A Delsarte–Yudin test of the axes through a Reed–Solomon code of length 7 and dimension 3 over GF(8) as a ground state of 1/(r² + 2) on ℝP⁴⁸

N = 512 undirected axes in ℝ⁴⁹ act as classical particles. Two at an angle θ have the distance r = sin θ. The energy E sums 1/(r² + 2) over all 130816 pairs, and E₀ is its minimum. The candidate is the axes through the values of all polynomials of degree below 3 over GF(8) at 7 fixed points, with each symbol replaced by a vertex of a regular simplex in ℝ⁷ centred at 0 and the whole vector normalized.

Bounds are rounded outwards (lower ones down, upper ones up). Unlike other decimals, differences from a bound (also as percentages) use its printed value, and shares of the slack are rounded so that they add up.

Words that differ in w places have the inner product 1 − (8/49)w. Any 3 symbols determine a word, so inclusion–exclusion counts its partners as 147 at w = 5, 147 at w = 6, 217 at w = 7. For axes these inner products are squared.

With t = cos²θ, a pair has f(t) = 1/(3 − t). The zonal polynomials of ℝP⁴⁸ are P₁ = (49t − 1)/48, P₂ = (901t² − 102t + 1)/800, P₃ = (11077t³ − 2915t² + 159t − 1)/8320, P₄ = (752191t⁴ − 345268t³ + 43890t² − 1540t + 7)/449280, P₅ = (888953t⁵ − 615429t⁴ + 136762t³ − 11210t² + 285t − 1)/399360, … Decimals are calculated from unrounded values, and then rounded.
t | partners n | f | P₁ | P₂ | P₃ | P₄ | P₅
1/2401 | 147 | 2401/7202 | −1/49 | 6901/5764801 | −0.00011229 | 1.4170×10⁻⁵ | −2.2116×10⁻⁶
1/49 | 217 | 49/146 | 0 | −53/60025 | 1034/7647185 | −1.9927×10⁻⁵ | 3.0206×10⁻⁶
81/2401 | 147 | 2401/7122 | 2/147 | −0.0017695 | 0.00017689 | −1.6212×10⁻⁵ | 8.7437×10⁻⁷
So E/N = ½ Σ n f = 85.696429. The candidate's structure factors S_k = 1 + Σ n P_k are S₁ = 0, S₂ = 0.72425, S₃ = 1.0388, S₄ = 0.99538, S₅ = 1.0005, so it's a 1-design. Any configuration's S_k are sums of squares, and for h = Σ c_k P_k,
2E/N = 512c₀ − h(1) + Σ n (f − h) + Σ_(k≥1) c_k S_k.
A bound needs h ≤ f and c₁, c₂, … ≥ 0.

Interpolating f at its own 1/2401, 1/2401, 1/49, 1/49, 81/2401, 81/2401 gives Newton coefficients 2401/7202, 0.11114197, 0.037301072, 0.012518853, 0.0042204108, 0.0014228035, and h = 0.33564683 + 0.11314839 P₁ + 0.036017402 P₂ + 0.010866224 P₃ + 0.0030451121 P₄ + 0.00063919104 P₅. It proves E₀/N ≥ 85.67590, and misses the candidate by (c₂S₂ + c₃S₃ + c₄S₄ + c₅S₅)/2 ≈ 0.0205.

With S₁ = 0 the 511 partners have the mean t = 463/25039, so Jensen's inequality suggests a tangent nearby. At t = 1/50, f = 50/149 and f′ = 2500/22201, so the tangent is h = 0.33561643 + 0.11030943 P₁. The slack f − h = (2500/22201)(t − 1/50)²/(3 − t) is nonnegative on [0, 1). Hence E₀/N ≥ (512c₀ − h(1))/2 ≈ (512 × 0.33561643 − 9900/22201)/2, and
85.69484 ≤ E₀/N ≤ 85.69643.

These bounds differ by 0.00159, which is 2.6% of the 0.0613 saved over random positions. Of the slack, 66.8% comes from t = 1/2401, under 0.1% from t = 1/49 and 33.2% from t = 81/2401.